Casimir bounds for Cr₅ as a square pyramid

All 5 sites are Cr³⁺ (s = 3/2). H = Σ J Sᵢ·Sⱼ over 8 bonds (model values, cm⁻¹):
J = 6 on 1–2, 1–4, 1–5, 2–3, 2–5, 3–4, 3–5, 4–5
Bound E₀, the lowest of its 1024 energies, by splitting H into solvable pieces.

Bounds are rounded outwards (lower ones down, upper ones up). Gaps come from the printed bounds.

If H is a sum of pieces, E₀ is at least the sum of their lowest eigenvalues. S(A) sums the spins on the sites A, so S(A)² = Σ s(s+1) + 2Σ Sᵢ·Sⱼ. Two such spins of sizes a and b, coupled to c (written a ⊗ b → c), have S(A)·S(B) = [c(c+1) − a(a+1) − b(b+1)]/2. Images are under the 8 symmetries generated by (2 4) and (1 2)(3 4).

Minimizing each bond, E₀ ≥ −8×6×(3/2)×(3/2 + 1) = −180. That would need S₅·S(1,2,3,4) = −4×3.75 = −15, below its minimum −10.5.

A star is a site with some of its neighbours. A linear program shares the couplings among stars:
  3 S₅·S(1,2,3,4) ≥ −3×(3/2)×(6 + 1) = −31.5
  3 S₁·S(2,4,5) ≥ −3×(3/2)×(9/2 + 1) = −24.75; likewise S₂·S(1,3,5), S₃·S(2,4,5) and S₄·S(1,3,5)
Pairs in several pieces get their full J: 2×3 = 6 on 1–2, 1–5 (and pairs equivalent by symmetry). So E₀ ≥ −31.5 − 4×24.75 = −130.5. No weights do better: ⟨Sᵢ·Sⱼ⟩ = −2.8125 on 1–2, 1–4, 2–3, 3–4; −2.625 on 1–5, 2–5, 3–5, 4–5 obeys all such inequalities at this energy. But it makes S(1,2,5)² = 11.25 + 2×(−2.8125 − 2×2.625) = −4.875, below its minimum 0.75.

Adding triangles:
  1.5 S₁·S(2,4) ≥ −1.5×(3/2)×(3 + 1) = −9; likewise S₂·S(1,3), S₃·S(2,4) and S₄·S(1,3)
  1.5 S(1,2,5)² ≥ 1.5×(1/2)×(3/2) = 1.125; likewise S(1,4,5)², S(2,3,5)² and S(3,4,5)²
Pairs in several pieces get their full J: 3 + 2×1.5 = 6 on 1–2; 2×3 = 6 on 1–5 (and pairs equivalent by symmetry). Subtract the squares' s(s+1) terms, 18×3.75 = 67.5. So E₀ ≥ −4×9 + 4×1.125 − 67.5 = −99. Bicliques such as S(1,3)·S(2,4,5) gain nothing.

S(A)², S(B)² and S(A)·S(B) commute, so mixed pieces are solvable too, bonded or not:
  3 S(1…5)² ≥ 3×(1/2)×(3/2) = 2.25
  −6 S₁·S₃ ≥ −6×(3/2)×(3/2) = −13.5; likewise S₂·S₄
Pairs in several pieces get their full J: 6 − 6 = 0 on 1–3 (and pairs equivalent by symmetry). Subtract the squares' s(s+1) terms, 15×3.75 = 56.25. So E₀ ≥ 2.25 − 2×13.5 − 56.25 = −81.

Any state's mean energy bounds E₀ from above. A collinear state with 2, 4 down frustrates 1–5, 3–5 and gives −6×13.5 + 2×13.5 = −54. In a coupled state Sᵢ acts as gᵢS(A) (projection theorem), with g = 1 at first. Joining A to B adds the energy K times the product S(A)·S(B), where K = Σ J gᵢgⱼ over the bonds between them:
  Align S(1,3) to 3: g = 1/2.
  Align S(2,4) to 3: g = 1/2.
  S(2,4) with S₅, 3 ⊗ 3/2 → 7/2: product (15.75 − 12 − 3.75)/2 = 0, K = 2×6×(1/2) = 6, energy 0; g scales by (12 + 0)/15.75 = 16/21 and 5/21.
  S(1,3) with S(2,4,5), 3 ⊗ 7/2 → 1/2: product (0.75 − 12 − 15.75)/2 = −13.5, K = 4×6×(8/21)×(1/2) + 2×6×(5/21)×(1/2) = 6, energy −81.
So E₀ ≤ −81, with S = 1/2.

method | certified E₀ | relative gap to −81.000
8 bonds | ≥ −180.000 | 122%
+ 27 stars | ≥ −130.500 | 61%
+ 4 triangles | ≥ −99.000 | 22%
+ 7 bicliques | ≥ −99.000 | 22%
3 pieces as above | ≥ −81.000 | 0
SDP, ⟨O†O⟩ ≥ 0 for O linear in the spins (3 moments, <0.1 s) | ≥ −101.251 | 25%
SDP, O quadratic (16 moments, <0.1 s) | ≥ −83.251 | 2.8%
collinear | ≤ −54.000 | 33%
coupled | ≤ −81.000 | 0

The bounds meet: E₀ = −81 cm⁻¹ exactly, and the coupled state minimizes every piece of the last split at once.